Delsarte–Yudin and Cohn–Woo three-point bounds for 17 particles on the sphere S² with the Yukawa repulsion exp(−3r)/r

N = 17 classical particles lie on the unit sphere in ℝ³, and r is the chord between two. The energy E sums exp(−3r)/r over all 136 pairs, and E₀ is its minimum.

Bounds are rounded outwards (lower ones down, upper ones up). The percentages that pairs and triples leave or close come from the printed bounds, and shares of the slack are rounded so that they add up.

Write exp(−3r)/r as f(t), with t = x·y = 1 − r²/2. The zonal polynomials of S² are P₁ = t, P₂ = (3t² − 1)/2, P₃ = (5t³ − 3t)/2, P₄ = (35t⁴ − 30t² + 3)/8, P₅ = (63t⁵ − 70t³ + 15t)/8, P₆ = (231t⁶ − 315t⁴ + 105t² − 5)/16, P₇ = (429t⁷ − 693t⁵ + 315t³ − 35t)/16, … By the addition theorem, each structure factor S_k = 1 + (2/17) Σ_pairs P_k(t) is a sum of squares. For h = Σ c_k P_k,
E = 144.5 c₀ − 8.5 h(1) + Σ_pairs (f − h) + 8.5 Σ_(k≥1) c_k S_k,
so E₀ ≥ 144.5 c₀ − 8.5 h(1) if h ≤ f and c₁, c₂, … ≥ 0.

Where should h touch f? The uniform moments are ⟨t^j⟩ = 0, 1/3, 0, 1/5, 0, 1/7, 0, … If S₁ to S_m vanished, a particle's 16 partners would have Σ t^j = 17⟨t^j⟩ − 1 = −1, 14/3, −1, 12/5, −1, 10/7, −1, … up to j = m. Rule m, the Gauss or Radau quadrature for these sums, puts w partners at each root t of a polynomial. As f's derivatives are nonnegative, its Hermite interpolant there is an h ≤ f. Each has c_k ≥ 0, and proves E₀ ≥ 8.5 Σ w f. The last column is the rule's own 1 + Σ w P_(m+1)(t), which no real configuration can make negative. All entries are calculated from the unrounded t and w.
m | polynomial | t (w) | f(t) | lower bound | S_(m+1)
1 | 16t + 1 | −1/16 (16) | 0.008651 | 1.17 | −6.9
2 | (t + 1)(45t − 11) | −1 (3.95), 0.244 (12.05) | 0.001239, 0.02036 | 2.12 | −6.9
3 | 39t² + 6t − 11 | −0.614 (7.78), 0.460 (8.22) | 0.002541, 0.04254 | 3.138 | −4.1
4 | (t + 1)(55t² − 10t − 11) | −1 (1.68), −0.365 (7.84), 0.547 (6.48) | 0.001239, 0.004254, 0.06051 | 3.632 | −3.2
5 | 40t³ + 15t² − 18t − 3 | −0.814 (3.91), −0.155 (6.68), 0.594 (5.41) | 0.001730, 0.006887, 0.07446 | 3.8755 | −0.70
6 | (t + 1)(175t³ + 45t² − 75t − 9) | −1 (0.53), −0.742 (3.92), −0.116 (6.28), 3/5 (5.27) | 0.001239, 0.001984, 0.007579, 0.07640 | 3.8990 | 3.6
At m = 7, 35t⁴ + 140t³ + 30t² − 60t − 9 has a root outside (−1, 1). Rule 6 has S₈ = 4.5, S₉ = −2.5, S₁₀ = 0.65, S₁₁ = 0.44, S₁₂ = 0.89. Imposing S_k ≥ 0 up to k = 22 gives 3.9094.

For an explicit h of degree 6, round the nodes to −1, −0.7, −0.7, −0.1, −0.1, 0.6, 0.6 (doubled where h is tangent). Calculated unrounded and shown to 6 decimals, f's divided differences are
order 0: 0.001239, 0.002147, 0.002147, 0.007876, 0.007876, 0.076405, 0.076405
order 1: 0.003026, 0.004125, 0.009548, 0.01951, 0.097898, 0.351775
order 2: 0.003663, 0.009038, 0.016603, 0.111984, 0.362682
order 3: 0.005972, 0.012608, 0.07337, 0.35814
order 4: 0.007373, 0.04674, 0.219054
order 5: 0.024605, 0.132549
order 6: 0.067465
h = 0.001239 + 0.003026(t + 1) + 0.003663(t + 1)(t + 0.7) + 0.005972(t + 1)(t + 0.7)² + 0.007373(t + 1)(t + 0.7)²(t + 0.1) + 0.024605(t + 1)(t + 0.7)²(t + 0.1)² + 0.067465(t + 1)(t + 0.7)²(t + 0.1)²(t − 0.6)
= 0.01004 + 0.024022t + 0.027427t² + 0.046802t³ + 0.126666t⁴ + 0.159535t⁵ + 0.067465t⁶
= 0.054153 + 0.120475 P₁ + 0.122792 P₂ + 0.089625 P₃ + 0.04998 P₄ + 0.020258 P₅ + 0.004673 P₆.
Here f − h = (t + 1)(t + 0.7)²(t + 0.1)²(t − 0.6)² f⁽⁷⁾(ξ)/5040 ≥ 0, h(1) = 0.46196 and E₀ ≥ 3.898.

Could real particles follow rule 6? Call its shells A, B, C, D. The polynomials ℓ_a = Σ ℓ_ak P_k that are 1 on shell a and 0 on the others are −0.0938 − 0.4688 P₁ − 0.4688 P₂ − 1.0938 P₃, 0.4723 + 0.213 P₁ + 1.5837 P₂ + 1.843 P₃, 0.1626 − 0.7487 P₁ − 1.921 P₂ − 1.0097 P₃, 0.4588 + 1.0045 P₁ + 0.8061 P₂ + 0.2604 P₃. Sums of their products would be uniform averages, so a pair in shell c, at t, would carry 17 Σ ℓ_ak ℓ_bk P_k(t)/n_k − ℓ_a(1)δ_bc − ℓ_b(1)δ_ac triangles with the other sides a and b, where n_k = 1, 3, 5, 7 counts harmonics. The table uses the unrounded t and ℓ, and takes each triangle on one of its sides.
ab on c | Gram determinant | count
AA on A | −4 | 0.996
AB on A | −3.033 | −1.928
AC on A | −1.245 | 1.649
AD on A | −0.16 | −1.186
BB on A | −2.2 | 3.814
BC on A | −0.735 | −3.615
BD on A | −0.02 | 5.646
CC on A | −0.053 | 7.344
CD on A | −0.235 | 0.904
DD on A | −1.44 | −0.094
BB on B | −1.465 | −1.086
BC on B | −0.24 | 1.713
BD on B | 0.2 | 1.773
CC on B | 0.404 | 2.4
CD on B | 0.18 | 2.659
DD on B | −0.804 | 0.072
CC on C | 0.957 | 1.514
CD on C | 0.629 | 1.65
DD on C | 0.183 | 1.886
DD on D | 0.352 | 1.979
The count is negative for AB on A, AD on A, BC on A, DD on A and BB on B. The count is positive, although a negative determinant forbids the triangle, for AA on A, AC on A, BB on A, BD on A, CC on A, CD on A, BC on B and DD on B.

For three distinct particles x, y, z let u = x·y, v = x·z, p = y·z − uv and q = (1 − u²)(1 − v²). The zonal polynomials of the azimuths about x become Q₀ = 1, Q₁ = p, Q₂ = 2p² − q, Q₃ = 4p³ − 3pq, Q₄ = 8p⁴ − 8p²q + q², Q₅ = 16p⁵ − 20p³q + 5pq², … Averaged over triples, M_k[i, j] = 15⟨u^i v^j Q_k⟩ + ⟨u^(i+j) (1 − u²)^k⟩ is positive semidefinite, by the same addition theorem, and the Gram determinant requires q ≥ p². A semidefinite program adds this up to total degree D, and interval arithmetic verifies its bound.
D | moments | nearest shells t (w) with w > 0.06, uncertified | lower bound | seconds
12 | 101 | …, −0.55 (0.3), −0.23 (3.8), 0.01 (2.8), 0.58 (2.4), 0.62 (2.7) | 3.9154 | 0.9
14 | 146 | …, −0.24 (3), −0.02 (3.1), 0.38 (0.4), 0.58 (3.2), 0.64 (1.7) | 3.9341 | 2.6
16 | 203 | …, −0.22 (3.2), −0.01 (2.8), 0.47 (0.9), 0.61 (3.9), 0.67 (0.5) | 3.9397 | 8.1

The best of 1000 numerical descents has, numerically, the point group D5h, 3 kinds of site (10 + 5 + 2) and the Delaunay coordinations 5 (×12), 6 (×5). Its pairs lie at t = −1 (×1), −0.881 (×10), −0.809 (×5), −0.790 (×10), −0.613 (×10), −0.244 (×20), −0.183 (×10), −0.129 (×10), 0 (×10), 0.248 (×5), 0.309 (×5), 0.569 (×10), 0.613 (×10), 0.639 (×20), where f = 0.001239, 0.001532, 0.001748, 0.001811, 0.002544, 0.005583, 0.006441, 0.007332, 0.01016, 0.02061, 0.02501, 0.06638, 0.08119, 0.09204 (at the unrounded t). Its verified energy gives 3.9397 ≤ E₀ ≤ 3.9646. Pairs alone leave 1.4% of the upper bound. Triples close 10.9% of that at D = 12, 44.7% at D = 14 and 54.9% at D = 16, leaving 0.63%.

At D = 14 the gain over pairs (uncertified) falls to 6% without M₁, 55% without M₂, 57% without M₃, 84% without M₄ and 77% without M₅. It stays above 95% without any one of q ≥ p² and M₀. These tests don't cover the other constraints. At D = 16, S₁ to S₁₀ are 0, 0.00092, 0.0011, 0.0017, 0.0015, 0.20, 4.1, 2.0, 0.20, 0.089 in the relaxed optimum (where 0 means under 10⁻⁴) and 0, 0.0011, 0, 0.0049, 0.11, 0.20, 3.8, 2.0, 0.0010, 0.85 in the trial. On the trial, the certificate's slack comes from penalized triangles (46%), M₄ (24%), M₂ (10%), M₀ (6%), M₃ (6%) and smaller terms (8%). No pair's slack can exceed the gap, so interval bounds on it show that a ground state has every r ≥ 0.48.